Six protons in the 0h11/2 shell with an attraction in J = 8 pairs alone: bounds on the lowest I = 3 level

Six protons occupy one j = 11/2 orbit, a finite basis of 12 states. In MeV,
H = −n₈,
where n_J counts the pairs of angular momentum J = 0, 2, …, 10. The lowest level thus has as many J = 8 pairs as its quantum numbers permit. Bound E, the lowest of the three levels with total spin I = 3.

Bounds are rounded outwards (lower ones down, upper ones up), and the certificate's collected terms down. Gaps and percentages come from the printed numbers.

⟨H⟩ depends only on the mean n_J ≥ 0, so minimizing it under any conditions that every state obeys bounds E from below. There are 6·5/2 = 15 pairs, so E ≥ 15·(−1) = −15. Written as a sum over pairs, I² fixes X = 6 n₂ + 20 n₄ + 42 n₆ + 72 n₈ + 110 n₁₀ at I(I + 1) + 6·4·j(j + 1) = 12 + 858 = 870. These sum rules give −12.09, at n₀ = 35/12 and n₈ = 145/12.

The square of the rank-k multipole operator (k = 2, …, 11) can't be negative. Recoupled into pairs, it is G_k = 6 + 2 Σ R_k(J) n_J ≥ 0, with R_k(J) = −12{11/2 11/2 J; 11/2 11/2 k} (a 6j symbol). With v particles unpaired (the seniority), the quasi-spin Casimir gives n₀ = (6 − v)(8 − v)/24. The levels divide into 1 with v = 4 and 2 with v = 6, so n₀ ≤ 1/3.

Of these 11 inequalities the minimum violates five. Each step imposes the violated one that raises the bound most. Only the closest runners-up are named, and bounds come from the unrounded minima.
1. G₇ = 6 − (461890 n₀ − 204782 n₂ + 127585 n₄ − 114855 n₆ + 182055 n₈ + 27775 n₁₀)/230945 is −9.36 there. Imposing G₇ ≥ 0 gives E ≥ −11.35, at n₂ ≈ 3.356, n₈ ≈ 11.340 and n₁₀ ≈ 0.3032. In its place, G₂ (which was −0.50) would give −11.78, n₀ ≤ 1/3 would give −11.85 and G₃ (which was −1.0) would give −11.98.
2. G₈ = 6 + (4862 n₀ − 2482 n₂ + 1921 n₄ − 1335 n₆ − 1173 n₈ − 77 n₁₀)/2431 is −2.91 there. Imposing G₈ ≥ 0 gives E ≥ −9.50, at n₂ ≈ 0.425, n₄ ≈ 1.35, n₆ ≈ 3.73 and n₈ ≈ 9.50. In its place, G₆ (which was −2.1) would give −10.89 and G₂ (which was −0.54) would give −11.02.
3. G₂ = 6 + (10010 n₀ + 7562 n₂ + 2690 n₄ − 2590 n₆ − 5110 n₈ − 550 n₁₀)/5005 is −4.26 there. Imposing G₂ ≥ 0 gives E ≥ −9.35, at n₂ ≈ 2.16, n₄ ≈ 1.56, n₆ ≈ 0.875, n₈ ≈ 9.34 and n₁₀ ≈ 1.06.
4. G₆ = 6 + (4862 n₀ − 1258 n₂ − 425 n₄ + 1203 n₆ − 1335 n₈ − 803 n₁₀)/2431 is −0.44 there. Imposing G₆ ≥ 0 gives E ≥ −9.30, at n₀ ≈ 0.123, n₂ ≈ 2.13, n₄ ≈ 1.31, n₆ ≈ 1.09, n₈ ≈ 9.29 and n₁₀ ≈ 1.06.
Now all 11 hold. For a certificate, subtract the conditions with rounded multipliers, collect terms, and give all 15 pairs the lowest coefficient:
H ≥ H − 0.7426 G₇ − 0.6031 G₈ − 0.1062 G₂ − 0.1141 G₆ − 0.002903 (X − 870)
≥ −6.8704 − 0.1616 n₀ − 0.1616 n₂ − 0.1616 n₄ − 0.1616 n₆ − 0.1616 n₈ − 0.1616 n₁₀
≥ −6.8704 − 15·0.1616 ≥ −9.30.
Leaving out one group at a time, the linear program falls to −11.35 without the even-rank G_k and to −9.87 without the odd-rank G_k, and can spare seniority.

Trial states in this sector bound E from above. The one of seniority 4, with n_J ≈ 0.33, 1.49, 2.08, 3.34, 4.59, 3.17, gives E ≤ −4.59. One of greatest G₂, with n_J ≈ 0, 2.04, 2.33, 3.53, 3.10, 4.00, gives E ≤ −3.10. The best I = 3 vector in 51 determinants (20 ms), with n_J ≈ 0, 1.10, 3.38, 2.44, 5.15, 2.94, gives E ≤ −5.14. The best vector's excess of 4.16 MeV over −9.30 comes from the certificate's terms (multiplier times value in the unrounded state), led by 0.6031·3.63 for G₈ (53%), 0.7426·1.91 for G₇ (34%), 0.1062·2.64 for G₂ (7%) and 0.1141·2.25 for G₆ (6%).

For O of the form a†a†a† (T1) or a†a†a (T2), the three-body terms of O†O + OO† ≥ 0 cancel, which leaves 28 matrix conditions on the n_J, of size ≤ 6. Step 4 violates 19, above all T2 at rank 9/2. That one implies 274 n₀ + 16 n₂ + 87 n₄ + 85 n₆ − 63 n₈ + 2 n₁₀ ≥ 0, where step 4 has −309, and this cut alone gives −7.75. With all 28, a minimum (uncertified) has n_J ≈ 0.33, 1.66, 1.47, 2.47, 7.11, 1.96.
conditions | E ≥ | gap | time
sum rules | −12.09 | 543% | <1 ms
linear program | −9.30 | 325% | <1 ms
+ T1 | −7.75 | 204% | 20 ms
+ T2 | −7.11 | 154% | 50 ms
Gaps to the upper bound are shares of the 1.28 MeV of binding below −3.86, the mean energy of all states. So −7.11 ≤ E ≤ −5.14 MeV, with the lower bound from the T2 row, whose own certificate isn't printed.

Adding ⟨H⟩ ≤ −5.14 and extremizing each n_J encloses its mean in the true lowest state.
J | linear program | + T1, T2
0 | 0.00 to 0.34 | 0.00 to 0.34
2 | 0.00 to 3.70 | 0.65 to 2.59
4 | 0.33 to 4.93 | 1.19 to 3.70
6 | 0.00 to 5.91 | 1.49 to 4.25
8 | 5.14 to 9.30 | 5.14 to 7.11
10 | 1.05 to 3.84 | 1.92 to 3.33
An average state has n₈ = 85/22, so the lowest one has at least 1.3 times as many J = 8 pairs.